Order of two Bloch levels at Γ in a rectangular lattice with plane group p2gg

A particle in the infinite continuum has H = −∇² + V, with

V = −1.5 C₁ − 1.5 C₂
C₁ = sin x sin 2y
C₂ = sin 2x sin y

The coordinates are the phases bᵢ·r of the cell's reciprocal basis, so ∇² = ∂x² + 0.5∂y², with energies in units of ħ²b₁²/2m. Reciprocal vectors G = (h, j) have integer entries, and |G|² = h² + 0.5j².

At Bloch vector k = (0, 0), sector A is odd under (x, y) → (−x + π, y + π) and (x + π, −y + π). Sector B is even under (x + π, −y + π), and odd under (−x + π, y + π). Bound their lowest levels, E_A and E_B, and Δ = E_B − E_A.

Bounds are rounded outwards (lower ones down, upper ones up). Percentages, and bounds on Δ for this V, come from the printed numbers.

Term by term V ≥ −(1.5×1 + 1.5×1) = −3, and subdividing the cell proves V ≥ v = −2.31.

Sector A has symmetrized waves of kinetic energy 0.5, 1, 1.5, …, of which eleven are needed.

function | kinetic energy t | mean square
f₁ = cos y | 0.5 | 1/2
f₂ = cos x | 1 | 1/2
f₃ = sin x sin y | 1.5 | 1/4
f₄ = cos x cos 2y | 3 | 1/4
f₅ = cos 2x cos y | 4.5 | 1/4
f₆ = cos 3y | 4.5 | 1/2
f₇ = sin x sin 3y | 5.5 | 1/4
f₈ = sin 2x sin 2y | 6 | 1/4
f₉ = cos 2x cos 3y | 8.5 | 1/4
f₁₀ = cos 3x | 9 | 1/2
f₁₁ = cos 3x cos 2y | 11 | 1/4

C₁f₁ = (1/2) f₃ + (1/2) f₇
C₂f₁ = (1/2) f₈
Vf₁ = −0.75 f₃ − 0.75 f₇ − 0.75 f₈
C₁f₃ = (1/4) f₁ − (1/4) f₅ − (1/4) f₆ + (1/4) f₉
C₂f₃ = (1/4) f₂ − (1/4) f₄ − (1/4) f₁₀ + (1/4) f₁₁
Vf₃ = −0.375 f₁ − 0.375 f₂ + 0.375 f₄ + 0.375 f₅ + 0.375 f₆ − 0.375 f₉ + 0.375 f₁₀ − 0.375 f₁₁

So f₁ has energy θ = 0.5, and squared couplings (after normalization) w₃ = 0.75²/2 = 0.28125, w₇ = 0.75²/2 = 0.28125 and w₈ = 0.75²/2 = 0.28125. Orthogonal to f₁ and f₃, H ≥ t + v ≥ 1 − 2.31 = −1.31. So E = −1.43 is a lower bound if the Schur complement of H − E on f₁ and f₃ is nonnegative. Each other function lowers that by at most the product of its couplings over t + v − E, which leaves 1/2 × [[a, b], [b, c]], with
a = 1.93 − 0.28125/4.62 − 0.28125/5.12 ≥ 1.814
c = 1.465 − 0.140625/0.12 − 0.0703125/2.12 − 0.2109375/3.62 − 0.0703125/7.62 − 0.140625/8.12 − 0.0703125/10.12 ≥ 0.168
b = −0.375
As a > 0 and ac ≥ b², E_A ≥ −1.43. From above, f₁ + u f₃ has energy (0.5 − 0.75 u + 0.75 u²)/(1 + 0.5 u²), and u = 0.61 gives E_A ≤ 0.28.

Sector B starts at t = 0.5, 1.5, 3, …, of which ten are needed.

function | t | mean square
g₁ = sin y | 0.5 | 1/2
g₂ = sin x cos y | 1.5 | 1/4
g₃ = cos x sin 2y | 3 | 1/4
g₄ = sin 2x | 4 | 1/2
g₅ = cos 2x sin y | 4.5 | 1/4
g₆ = sin 3y | 4.5 | 1/2
g₇ = sin x cos 3y | 5.5 | 1/4
g₈ = sin 2x cos 2y | 6 | 1/4
g₉ = cos 2x sin 3y | 8.5 | 1/4
g₁₀ = cos 3x sin 2y | 11 | 1/4

C₁g₁ = (1/2) g₂ − (1/2) g₇
C₂g₁ = (1/2) g₄ − (1/2) g₈
Vg₁ = −0.75 g₂ − 0.75 g₄ + 0.75 g₇ + 0.75 g₈
C₁g₂ = (1/4) g₁ − (1/4) g₅ + (1/4) g₆ − (1/4) g₉
C₂g₂ = (1/4) g₃ − (1/4) g₁₀
Vg₂ = −0.375 g₁ − 0.375 g₃ + 0.375 g₅ − 0.375 g₆ + 0.375 g₉ + 0.375 g₁₀

Here θ = 0.5, and w₂ = 0.75²/2 = 0.28125, w₄ = 0.75² = 0.5625, w₇ = 0.75²/2 = 0.28125 and w₈ = 0.75²/2 = 0.28125. Keeping g₁ and g₂, with E = −0.18 below 3 − 2.31:
a = 0.68 − 0.5625/1.87 − 0.28125/3.37 − 0.28125/3.87 ≥ 0.223
c = 0.84 − 0.0703125/0.87 − 0.2109375/2.37 − 0.0703125/6.37 − 0.0703125/8.87 ≥ 0.651
b = −0.375
As a > 0 and ac ≥ b², E_B ≥ −0.18. From above, g₁ + u g₂ has energy (0.5 − 0.75 u + 0.75 u²)/(1 + 0.5 u²), and u = 0.61 gives E_B ≤ 0.28.

So far −0.46 ≤ Δ ≤ 1.71, which leaves the order open. Now let P project on a sector's n functions of least kinetic energy, listed above or not. Ritz's upper bound ignores the rest. Schur's lower bound keeps the couplings to them, but lowers V to −2.31 among them. Aronszajn's lowers W = V + 2.31 ≥ 0 to WP(PWP)⁻¹PW, and also bounds the second level, which Temple's inequality needs.

sector | n | Ritz (upper) | Schur | Aronszajn | Temple | (upper − best lower)/splitting | time
A | 1 | 0.50 | −1.32 | −1.32 | no bound | 6248% | 4 ms
A | 3 | 0.21 | −0.07 | −0.03 | −1.76 | 824% | 3 ms
A | 7 | 0.14 | 0.00 | 0.01 | −0.76 | 446% | 3 ms
A | 17 | 0.04642 | 0.04553 | 0.04557 | 0.02708 | 2.9% | 4 ms
A | 38 | 0.04564443 | 0.04564377 | 0.04564378 | 0.04561204 | 0.0022% | 9 ms
A | 84 | 0.04564381 | 0.04564380 | 0.04564380 | 0.04564380 | 3.4×10⁻⁵% | 15 ms
B | 1 | 0.50 | −1.05 | −0.90 | no bound | 4806% | 5 ms
B | 3 | 0.27 | −0.20 | −0.11 | −0.89 | 1305% | 4 ms
B | 7 | 0.063 | −0.008 | −0.002 | −0.170 | 223% | 3 ms
B | 16 | 0.0180 | 0.0162 | 0.0163 | 0.0012 | 5.8% | 4 ms
B | 36 | 0.0165175 | 0.0165162 | 0.0165162 | 0.0164886 | 0.0045% | 7 ms
B | 80 | 0.01651633 | 0.01651632 | 0.01651632 | 0.01651632 | 3.4×10⁻⁵% | 13 ms

Hence −0.02912749 ≤ Δ ≤ −0.02912747, and B is lower. Among all the levels at this k (uncertified), E_A is band 3 and E_B is band 2.

First-order perturbation theory gives Δ = 0, missing the splitting. Second order gives 0.5 − 0.28125/1 − 0.28125/5 − 0.28125/5.5 ≈ 0.1114 for A, which is provably too high, by about 226% of |Δ|. For B it gives 0.5 − 0.28125/1 − 0.5625/3.5 − 0.28125/5 − 0.28125/5.5 ≈ −0.0494, which is provably too low, by about 226% of |Δ|.

By Hellmann–Feynman, ⟨C⟩ is a level's slope in that term's amplitude. Every term has mean 0 in f₁ and g₁. The means in the converged states are uncertified, and the last column is proved.

term | mean in state A | in state B | Δ without the term
C₁ | 0.39 | 0.34 | [−0.152, −0.151]
C₂ | 0.22 | 0.24 | [−0.000001, 0.000001]